Temple's inequality for a Hulthén potential with exponential terms

(a) A particle in three dimensions has H = −∇² + V with V = −1/(e^r − 1) − 2e^(−r) (ħ²/2m = 1). E₀ is its lowest energy. Enclose E₀ from the mean and variance of H in simple states, with a proved bound on the next level.
(b) As in (a), with V = −4/(e^r − 1) − 2e^(−r).

Bounds are rounded outwards (lower ones down, upper ones up), ρ is rounded down, and energy variances are rounded up. Gaps and percentages come from the rounded numbers as printed.

(a) The ground state has no node, so work among s states. On u = rψ, with u(0) = 0, H acts as −u″ + Vu. Put z = 1 − e^(−r) ∈ (0, 1), so that z′ = 1 − z and V = −1/z − 1 + 2z.

Let E₁ be the bottom of the rest of the spectrum in this sector. The Hulthén potential V₀ = −3/z has levels eₙ = −(3 + (n + 1)²)²/(2n + 2)² while (n + 1)² < 3, and a continuum from −3. Since
  z(V − V₀ − 3) = 2 − 4z + 2z² = 2(1 − z)² ≥ 0
min–max gives E₁ ≥ −3 + 3 = 0.

If E₁ ≥ ρ, then (H − E₀)(H − ρ) ≥ 0, so a state of mean energy η < ρ and variance σ² gives Temple's bounds η − σ²/(ρ − η) ≤ E₀ ≤ η. Take ρ = 0.

For u = φ = z e^(−r/4), (H + 41/16)u = (1/(2z) + 2z)φ. Averaging over the normalized φ², ⟨zⁿ⁺¹⟩/⟨zⁿ⟩ = 2(n + 3)/(2n + 7), so ⟨1/z²⟩ = 15/8, ⟨1/z⟩ = 5/4, ⟨z⟩ = 6/7 and ⟨z²⟩ = 16/21. Then
  (u, (H + 41/16)u) = ⟨1/(2z) + 2z⟩ = 5/8 + 12/7 = 131/56
  ‖(H + 41/16)u‖² = ⟨1/(4z²) + 2 + 4z²⟩ = 15/32 + 2 + 64/21 = 3707/672
so η = −41/16 + 131/56 = −25/112 and σ² = 3707/672 − (131/56)² = 415/9408. Thus E₀ ≥ −25/112 − (415/9408)/(25/112) = −101/240 > −0.42084.

For u = (1 + 8z/15)φ with φ = z e^(−r/2), Hu = (−1/(15z) + 29/60 − 28z/15 + 16z²/15)φ. Averaging over the normalized φ², ⟨zⁿ⁺¹⟩/⟨zⁿ⟩ = (n + 3)/(n + 4), so ⟨1/z²⟩ = 3, ⟨1/z⟩ = 3/2, ⟨z⟩ = 3/4, ⟨z²⟩ = 3/5, ⟨z³⟩ = 1/2 and ⟨z⁴⟩ = 3/7. Then
  ‖u‖² = ⟨1 + 16z/15 + 64z²/225⟩ = 1 + 4/5 + 64/375 = 739/375
  (u, Hu) = ⟨−1/(15z) + 403/900 − 362z/225 + 16z²/225 + 128z³/225⟩ = −1/10 + 403/900 − 181/150 + 16/375 + 64/225 = −2393/4500
  ‖Hu‖² = ⟨1/(225z²) − 29/(450z) + 193/400 − 146z/75 + 1016z²/225 − 896z³/225 + 256z⁴/225⟩ = 1/75 − 29/300 + 193/400 − 73/50 + 1016/375 − 448/225 + 256/525 = 18271/126000
so η = (−2393/4500)/(739/375) = −2393/8868 and σ² = (18271/126000)/(739/375) − (2393/8868)² < 0.000766. Thus E₀ ≥ −2393/8868 − 0.000766/(2393/8868) > −0.27269.

So −0.27269 ≤ E₀ ≤ −0.26984, a gap of 1.1% of the binding energy. Numerically (uncertified) E₀ ≈ −0.269976. On the same scale the lower bounds −0.42084 and −0.27269 miss it by 56% and 1.0%, and the upper bounds −0.22321 and −0.26984 by 17% and 0.050%. By Eckart's inequality the last state has a squared overlap of at least (ρ − η)/(ρ − E₀) ≥ (2393/8868)/(0.27269) ≥ 0.989 with the true one.

(b) Put z = 1 − e^(−r) ∈ (0, 1), so that z′ = 1 − z and V = −4/z + 2 + 2z.

The Hulthén potential V₀ = −5/z has levels eₙ = −(5 + (n + 1)²)²/(2n + 2)² while (n + 1)² < 5, and a continuum from −5. Since
  z(V − V₀ − 24/5) = 1 − 14z/5 + 2z² = 2(z − 7/10)² + 1/50 ≥ 0
min–max gives E₁ ≥ −81/16 + 24/5 = −21/80.

Take ρ = −1/3.

For u = φ = z e^(−8r/5), (H + 119/25)u = (1/(5z) + 2z)φ. Averaging over the normalized φ², ⟨zⁿ⁺¹⟩/⟨zⁿ⟩ = 5(n + 3)/(5n + 31), so ⟨1/z²⟩ = 273/25, ⟨1/z⟩ = 13/5, ⟨z⟩ = 15/31 and ⟨z²⟩ = 25/93. Then
  (u, (H + 119/25)u) = ⟨1/(5z) + 2z⟩ = 13/25 + 30/31 = 1153/775
  ‖(H + 119/25)u‖² = ⟨1/(25z²) + 4/5 + 4z²⟩ = 273/625 + 4/5 + 100/93 = 134389/58125
so η = −119/25 + 1153/775 = −2536/775 and σ² = 134389/58125 − (1153/775)² < 0.0987. Thus E₀ ≥ −2536/775 − 0.0987/(−1/3 + 2536/775) > −3.306.

So −3.306 ≤ E₀ ≤ −3.272, a gap of 1.0% of the binding energy. Numerically (uncertified) E₀ ≈ −3.2784. On the same scale the lower bound misses it by 0.84%, and the upper by 0.20%. By Eckart's inequality this state has a squared overlap of at least (ρ − η)/(ρ − E₀) ≥ (6833/2325)/(−1/3 + 3.306) ≥ 0.988 with the true one.